Two strictly correlated electrons in a dome-shaped cloud with a super-Gaussian core

In continuous three-dimensional space, two electrons have a density ρ that is the sum of a part ∝ exp(−r³), holding 0.8, and a part ∝ √(1 − r²/100) for r < 10, holding 1.2. Pairs at distance d repel with w = exp(−d/5)/d. V is the least mean repulsion of any plan, a joint distribution of the two positions with density ρ.

Bounds on the repulsion are rounded outwards (lower ones down, upper ones up). Gaps come from the printed numbers.

The distance is at most r₁ + r₂, with equality on opposite sides of the centre. Its mean is therefore at most ∫rρ ≈ 0.8·0.8930 + 1.2·6.791 ≈ 8.864, and as w is falling and convex, V ≥ w(∫rρ) ≥ 0.0191. Convexity also makes it best to match small radii with large ones, since swapping partners brings two distances closer together whenever one pair has both larger radii. With N(r) the mean number within r, the optimal plan has N(r₁) = t and N(r₂) = 2 − t, for t uniform in (0, 1). The two radii meet at r = 4.73.

To bound its energy, cut t into K equal slices. Since w is convex, a pair's mean repulsion in a slice is at least w at its mean distance (Jensen), and at most the chord of w there, drawn across all distances that the positions' ranges allow (w at the least, if they are unbounded). For K = 5, with the chords from unrounded radii:
t | inner radius | outer radius | mean distance | repulsion ≥ | ≤
0 to 0.2 | 0 to 0.659 | 8.81 to ∞ | 0.484 + 9.31 | 0.0143 | 0.0195
0.2 to 0.4 | 0.659 to 0.884 | 7.95 to 8.81 | 0.775 + 8.38 | 0.0175 | 0.0178
0.4 to 0.6 | 0.884 to 1.11 | 7.07 to 7.95 | 0.993 + 7.52 | 0.0214 | 0.0218
0.6 to 0.8 | 1.11 to 1.65 | 6.06 to 7.07 | 1.30 + 6.58 | 0.0262 | 0.0273
0.8 to 1 | 1.65 to 4.73 | 4.73 to 6.06 | 3.538 + 5.438 | 0.0185 | 0.0244

Averaging over the slices, with the last upper bound standing for V in gap/V:
K | V ≥ | V ≤ | gap/V | time
1 | 0.0191 | 0.0823 | 321% | <0.01 s
2 | 0.0193 | 0.0326 | 68% | <0.01 s
5 | 0.01958 | 0.02216 | 13% | 0.02 s
20 | 0.019690 | 0.019895 | 1.0% | 0.06 s
100 | 0.0197004 | 0.0197142 | 0.070% | 0.2 s
500 | 0.01970079 | 0.01970197 | 0.0060% | 1 s

The dual certificate is the Kantorovich potential u, with u′(r) = w′(r + f), where f is the partner's radius, and u(∞) = 0. Then u(r₁) + u(r₂) − w(d) is greatest on the plan, where it equals 0.0755, so V = ∫ρu − 0.0755. Uncertified values:
r | N(r) | f | w(r + f) | u(r) | u(f)
0.23 | 0.010 | 9.86 | 0.0132 | 0.0746 | 0.0141
0.4 | 0.050 | 9.56 | 0.0137 | 0.0739 | 0.0153
0.59 | 0.149 | 9.05 | 0.0151 | 0.0731 | 0.0175
0.78 | 0.303 | 8.36 | 0.0176 | 0.0721 | 0.0209
0.94 | 0.453 | 7.73 | 0.0204 | 0.0712 | 0.0247
1.1 | 0.591 | 7.11 | 0.0236 | 0.0700 | 0.0290
1.4 | 0.754 | 6.312 | 0.0277 | 0.0675 | 0.0357
3.7 | 0.899 | 5.47 | 0.0174 | 0.0509 | 0.0420
5.1 | 1.048 | 4.29 | 0.0163 | 0.0439 | 0.0479
6.6 | 1.302 | 1.26 | 0.0264 | 0.0331 | 0.0687
8 | 1.611 | 0.872 | 0.0191 | 0.0230 | 0.0716
9 | 1.841 | 0.604 | 0.0153 | 0.0177 | 0.0730